Casimir bounds for spins 1/2 on a square cupola

All 12 sites have spin s = 1/2. H = Σ J Sᵢ·Sⱼ over 20 bonds:
J = 1 on the path 1–2–…–8, 1–8, 1–9, 2–9, 3–10, 4–10, 5–11, 6–11, 7–12, 8–12, 9–10, 9–12, 10–11, 11–12
Bound E₀, the lowest of its 4096 energies, by splitting H into solvable pieces.

Bounds are rounded outwards (lower ones down, upper ones up). Gaps, the slack and its shares come from the printed numbers.

If H is a sum of pieces, E₀ is at least the sum of their lowest eigenvalues. S(A) sums the spins on the sites A, so S(A)² = Σ s(s+1) + 2Σ Sᵢ·Sⱼ. Two such spins of sizes a and b, coupled to c (written a ⊗ b → c), have S(A)·S(B) = [c(c+1) − a(a+1) − b(b+1)]/2. Images are under the 8 symmetries generated by (1 2)(3 8)(4 7)(5 6)(10 12) and (1 3 5 7)(2 4 6 8)(9 10 11 12).

Minimizing each bond, E₀ ≥ −20×(1/2)×(1/2 + 1) = −15. That would need S₉·S(1,2,10,12) = −4×0.75 = −3, below its minimum −1.5.

A star is a site with some of its neighbours. A linear program shares the couplings among stars:
  0.5 S₉·S(1,2,10,12) ≥ −0.5×(1/2)×(2 + 1) = −0.75; likewise S₁₀·S(3,4,9,11), S₁₁·S(5,6,10,12) and S₁₂·S(7,8,9,11)
  0.5 S₁·S(2,8,9) ≥ −0.5×(1/2)×(3/2 + 1) = −0.625 [8 images]
Pairs in several pieces get their full J: 2×0.5 = 1 on 1–2, 1–8, 1–9, 9–10 (and pairs equivalent by symmetry). So E₀ ≥ −4×0.75 − 8×0.625 = −8. Triangles such as S(1,2,9)² gain nothing. Bicliques such as S(1,12)·S(8,9) gain nothing.

S(A)², S(B)² and S(A)·S(B) commute, so mixed pieces are solvable too, bonded or not:
  −(3/40) S₁·S(3,7,9,10,12) + (1/80) S(3,7,9,10,12)² is least at 1/2 ⊗ 3/2 → 2: −(3/40)×(3/4) + (1/80)×(15/4) = −3/320 [8 images]
  −(1/40) S(1,8)·S(9,10,11) + (3/160) S(1,8)² is least at 1 ⊗ 3/2 → 5/2: −(1/40)×(3/2) + (3/160)×2 = 0 [8 images]
  (9/20) S₉·S(1,2,10,12) + (1/20) S(1,2,10,12)² is least at 1/2 ⊗ 2 → 3/2: (9/20)×(−3/2) + (1/20)×6 = −3/8 [4 images]
  (9/20) S₁·S(2,8,9) + (3/40) S(2,8,9)² is least at 1/2 ⊗ 3/2 → 1: (9/20)×(−5/4) + (3/40)×(15/4) = −9/32 [8 images]
  −(1/20) S₁·S₅ ≥ −(1/20)×(1/2)×(1/2) = −1/80; likewise S₂·S₆, S₃·S₇ and S₄·S₈
  (1/40) S₁·S₈ ≥ −(1/40)×(1/2)×(1/2 + 1) = −3/160; likewise S₂·S₃, S₄·S₅ and S₆·S₇
  −(7/40) S₁·S₁₂ ≥ −(7/40)×(1/2)×(1/2) = −7/160; likewise S₂·S₁₀, S₃·S₉, S₄·S₁₁, S₅·S₁₀, S₆·S₁₂, S₇·S₁₁ and S₈·S₉
  −(3/10) S₉·S₁₁ ≥ −(3/10)×(1/2)×(1/2) = −3/40; likewise S₁₀·S₁₂
Pairs in several pieces get their full J: 2×9/20 + 1/10 = 1 on 1–2; 3/20 − 2×3/40 = 0 on 1–3; 2×1/40 − 1/20 = 0 on 1–5; 2×9/20 + 2×3/80 + 1/40 = 1 on 1–8; 2×9/20 + 3/20 + 2×1/40 − 1/40 − 3/40 = 1 on 1–9; 1/10 + 1/40 − 2×1/40 − 3/40 = 0 on 1–10; 2×1/40 − 2×1/40 = 0 on 1–11; 3/20 + 1/10 + 1/40 − 1/40 − 3/40 − 7/40 = 0 on 1–12; 2×9/20 + 4×1/40 = 1 on 9–10; 2×1/10 + 4×1/40 − 3/10 = 0 on 9–11 (and pairs equivalent by symmetry). Subtract the squares' s(s+1) terms, (17/5)×(3/4) = 51/20. So E₀ ≥ −8×3/320 − 4×3/8 − 8×9/32 − 4×1/80 − 4×3/160 − 8×7/160 − 2×3/40 − 51/20 = −7.

Any state's mean energy bounds E₀ from above. A collinear state with 2, 4, 6, 8, 9, 11 down frustrates 2–9, 3–10, 6–11, 7–12 and gives −16×0.25 + 4×0.25 = −3. In a coupled state Sᵢ acts as gᵢS(A) (projection theorem), with g = 1 at first. Joining A to B adds the energy K times the product S(A)·S(B), where K = Σ J gᵢgⱼ over the bonds between them:
  Align S(1,12) to 1: g = 1/2.
  Align S(4,11) to 1: g = 1/2.
  S₂ with S₃, 1/2 ⊗ 1/2 → 0: product (0 − 0.75 − 0.75)/2 = −0.75, K = 1, energy −0.75.
  S₆ with S₇, 1/2 ⊗ 1/2 → 0: product (0 − 0.75 − 0.75)/2 = −0.75, K = 1, energy −0.75.
  S(4,11) with S₅, 1 ⊗ 1/2 → 1/2: product (0.75 − 2 − 0.75)/2 = −1, K = 2×1×(1/2) = 1, energy −1; g scales by (2 − 1)/0.75 = 4/3 and −1/3.
  S(1,12) with S₈, 1 ⊗ 1/2 → 1/2: product (0.75 − 2 − 0.75)/2 = −1, K = 2×1×(1/2) = 1, energy −1; g scales by (2 − 1)/0.75 = 4/3 and −1/3.
  S(1,8,12) with S₁₀, 1/2 ⊗ 1/2 → 1: product (2 − 0.75 − 0.75)/2 = 0.25, K = 0, energy 0; g scales by 1/2 and 1/2.
  S(1,8,10,12) with S(4,5,11), 1 ⊗ 1/2 → 1/2: product (0.75 − 2 − 0.75)/2 = −1, K = 2×1×(1/2)×(2/3) + 1×(1/3)×(2/3) = 8/9, energy −8/9; g scales by (2 − 1)/0.75 = 4/3 and −1/3.
  S(1,4,5,8,10,11,12) with S₉, 1/2 ⊗ 1/2 → 0: product (0 − 0.75 − 0.75)/2 = −0.75, K = 2×1×(4/9) + 1×(2/3) = 14/9, energy −7/6.
So E₀ ≤ −2×0.75 − 2×1 − 8/9 − 7/6 = −50/9, with S = 0.

method | certified E₀ | relative gap to −6.2349
20 bonds | ≥ −15.0000 | 141%
+ 76 stars | ≥ −8.0000 | 28%
+ 4 triangles | ≥ −8.0000 | 28%
+ 5 bicliques | ≥ −8.0000 | 28%
46 pieces as above | ≥ −7.0000 | 12%
best mixed pieces found on pairs, ≤ 6 connected sites, stars or bicliques (<0.1 s) | ≥ −6.9608 | 12%
SDP, ⟨O†O⟩ ≥ 0 for O linear in the spins (12 moments, <0.1 s) | ≥ −10.5001 | 68%
SDP, O quadratic (224 moments, 0.2 s) | ≥ −6.3198 | 1.4%
collinear | ≤ −3.0000 | 52%
coupled | ≤ −5.5555 | 11%
diagonalization (blocks ≤ 297, <0.1 s) | −6.2350 to −6.2349 | 0

Uncertified ⟨Sᵢ·Sⱼ⟩, averaged over images, in the ground state (coupled state in brackets): −0.131 (0.000) on 1–2, −0.614 (−0.625) on 1–8, −0.201 (−0.208) on 1–9, −0.411 (−0.347) on 9–10. The last split's slack, −6.2349 + 7 = 0.7651, divides among its pieces by how far their means in that state (from unrounded correlations) exceed their minima:
piece | mean | minimum | share with images
0.45 S₁·S(2,8,9) + 0.075 S(2,8,9)² | −0.2546 | −9/32 | 28%
−0.175 S₁·S₁₂ | −0.0232 | −7/160 | 21%
−0.075 S₁·S(3,7,9,10,12) + 0.0125 S(3,7,9,10,12)² | 0.011 | −3/320 | 21%
0.45 S₉·S(1,2,10,12) + 0.05 S(1,2,10,12)² | −0.349 | −0.375 | 14%
−0.025 S(1,8)·S(9,10,11) + (3/160) S(1,8)² | 0.0070 | 0 | 7%
−0.05 S₁·S₅ | −0.0052 | −0.0125 | 4%
−0.3 S₉·S₁₁ | −0.065 | −0.075 | 3%
0.025 S₁·S₈ | −0.0154 | −3/160 | 2%

Diagonalization finds S = 0 for the ground state. It puts other total spins, led by 1, above −5.5823, so at least 0.6526 higher.